The one-dimensional exponential model of He–H–H

Four electrons on a continuous line repel by w(r) = exp(−r/2), in atomic units. Fixed nuclei of charges 2, 1 and 1 at x = −1.5, 0 and 1.5 attract each with v(x) = −2 exp(−|x + 1.5|/2) − exp(−|x|/2) − exp(−|x − 1.5|/2). E is the lowest singlet. Nuclear repulsion is not included.

Bounds, including those on v, orbital energies and Onsager's cost, are rounded outwards (lower ones down, upper ones up). Gaps and the percentage recovered come from the printed numbers.

Cutting the line at ±12 with Neumann conditions can only lower E, and v ≥ −0.015 outside. With one, two, three or four electrons out there, their repulsion dropped and the rest bounded as below, the energy is at least −4.541 − 0.015 = −4.556, −3.742 − 2 × 0.015 = −3.772, −2.172 − 3 × 0.015 = −2.217 or −4 × 0.015 = −0.060. So a lower bound for |x| < 12 holds on the whole line, up to −4.556.

At the nuclei, v(−1.5) = −2 − exp(−0.75) − exp(−1.5) = −2.695, v(0) = −2 exp(−0.75) − 1 − exp(−0.75) = −2.417 and v(1.5) = −2 exp(−1.5) − exp(−0.75) − 1 = −1.919. Inside the cuts, orbitals 1 to 4 have energies of at least −2.172, −1.593, −1.039, −0.617. Dropping w gives E ≥ −2 × 2.172 − 2 × 1.593 = −7.530.

Onsager: w is positive definite, so the four electrons with countercharges 1.3, 0.8 and 0.8 at −1.5, 0 and 1.5 have energy ≥ 0, self-terms included. In place of their repulsion, v becomes −0.7 exp(−|x + 1.5|/2) − 0.2 exp(−|x|/2) − 0.2 exp(−|x − 1.5|/2), at a cost of ½(4 + 1.3² + 0.8² + 0.8²)w(0) + 1.68w(1.5) + 1.04w(3) ≤ 4.511. The new levels inside the cuts give E ≥ −2 × 0.545 − 2 × 0.245 − 4.511 = −6.091, recovering 55% of w's effect (about 2.62).

A preliminary trial state gives E ≤ −4.9. Bazley's inequality w ≥ P[P(w + c)⁻¹P]⁻¹P − c holds for any projection P and shift c > 0. If P keeps the orbital products with energy under the cutoff −4.9 + 6c, all others stay at or above −4.9, and a finite matrix gives the bound. Projected singly, the pairs in the orbitals (1,1,2,2), even or odd under exchange, would trade means for harmonic means:
pair | number | ⟨w⟩ | 1/⟨1/(w + 0.02)⟩ − 0.02
(1,1) even | 1 | 0.639 | 0.551
(1,2) odd | 3 | 0.496 − 0.119 ≈ 0.377 | 0.311
(1,2) even | 1 | 0.496 + 0.119 ≈ 0.615 | 0.505
(2,2) even | 1 | 0.493 | 0.326
First order is about −7.530 + 0.639 + 3 × 0.377 + 0.615 + 0.493 ≈ −4.652. The cutoff −4.78 keeps 57 singlets and gives −4.948. The best trial state's main configurations in the first eight orbitals have these uncertified weights.
orbitals | energy | in that matrix's lowest state | in the best trial state
(1,1,2,2) | −2 × 2.172 − 2 × 1.593 = −7.530 | 0.7243 | 0.7117
(1,1,2,4) | −2 × 2.172 − 1.593 − 0.617 = −6.554 | 0.1534 | 0.1603
(1,2,2,3) | −2.172 − 2 × 1.593 − 1.039 = −6.397 | 0.0678 | 0.0674
(1,1,2,3) | −2 × 2.172 − 1.593 − 1.039 = −6.976 | 0.0290 | 0.0290
(1,1,3,3) | −2 × 2.172 − 2 × 1.039 = −6.422 | 0.0120 | 0.0134
(1,2,3,4) | −2.172 − 1.593 − 1.039 − 0.617 = −5.421 | 0.0024 | 0.0030
(1,1,4,4) | −2 × 2.172 − 2 × 0.617 = −5.578 | 0.0018 | 0.0023
all others | – | 0.0093 | 0.0129

Rayleigh–Ritz with walls at ±12 gives upper bounds, and gaps are relative to w's effect, 2.62.
c | cutoff | Neumann states | lower | upper | gap | time
0.02 | −4.78 | 57 | −4.948 | −4.906 | 1.6% | 80 ms
0.15 | −4 | 148 | −4.928 | −4.911 | 0.65% | 0.17 s
0.3 | −3.1 | 381 | −4.9209 | −4.9127 | 0.31% | 0.48 s
0.5 | −1.9 | 1080 | −4.9176 | −4.9133 | 0.16% | 1.0 s
So −4.9176 ≤ E ≤ −4.9133. The trial state has ⟨Σw⟩ ≈ 2.31 and largest natural occupations 1.990, 1.951, 0.046, 0.010, with 1.7835, 0.9538 and 1.2627 electrons nearest to x = −1.5, 0 and 1.5.

Moving the three nuclei gives:
spacings | nuclear repulsion | that plus E
0.5, 0.5 | 3w(0.5) + 2w(1) = 3.5495 | [−2.170, −2.159]
1, 1 | 3w(1) + 2w(2) = 2.5554 | [−2.7870, −2.7776]
1.5, 1.5 | 3w(1.5) + 2w(3) = 1.86336 | [−3.0543, −3.0499]
2, 2 | 3w(2) + 2w(4) = 1.3743 | [−3.1527, −3.1455]
3, 3 | 3w(3) + 2w(6) = 0.7690 | [−3.167, −3.156]
The total falls at each step outwards.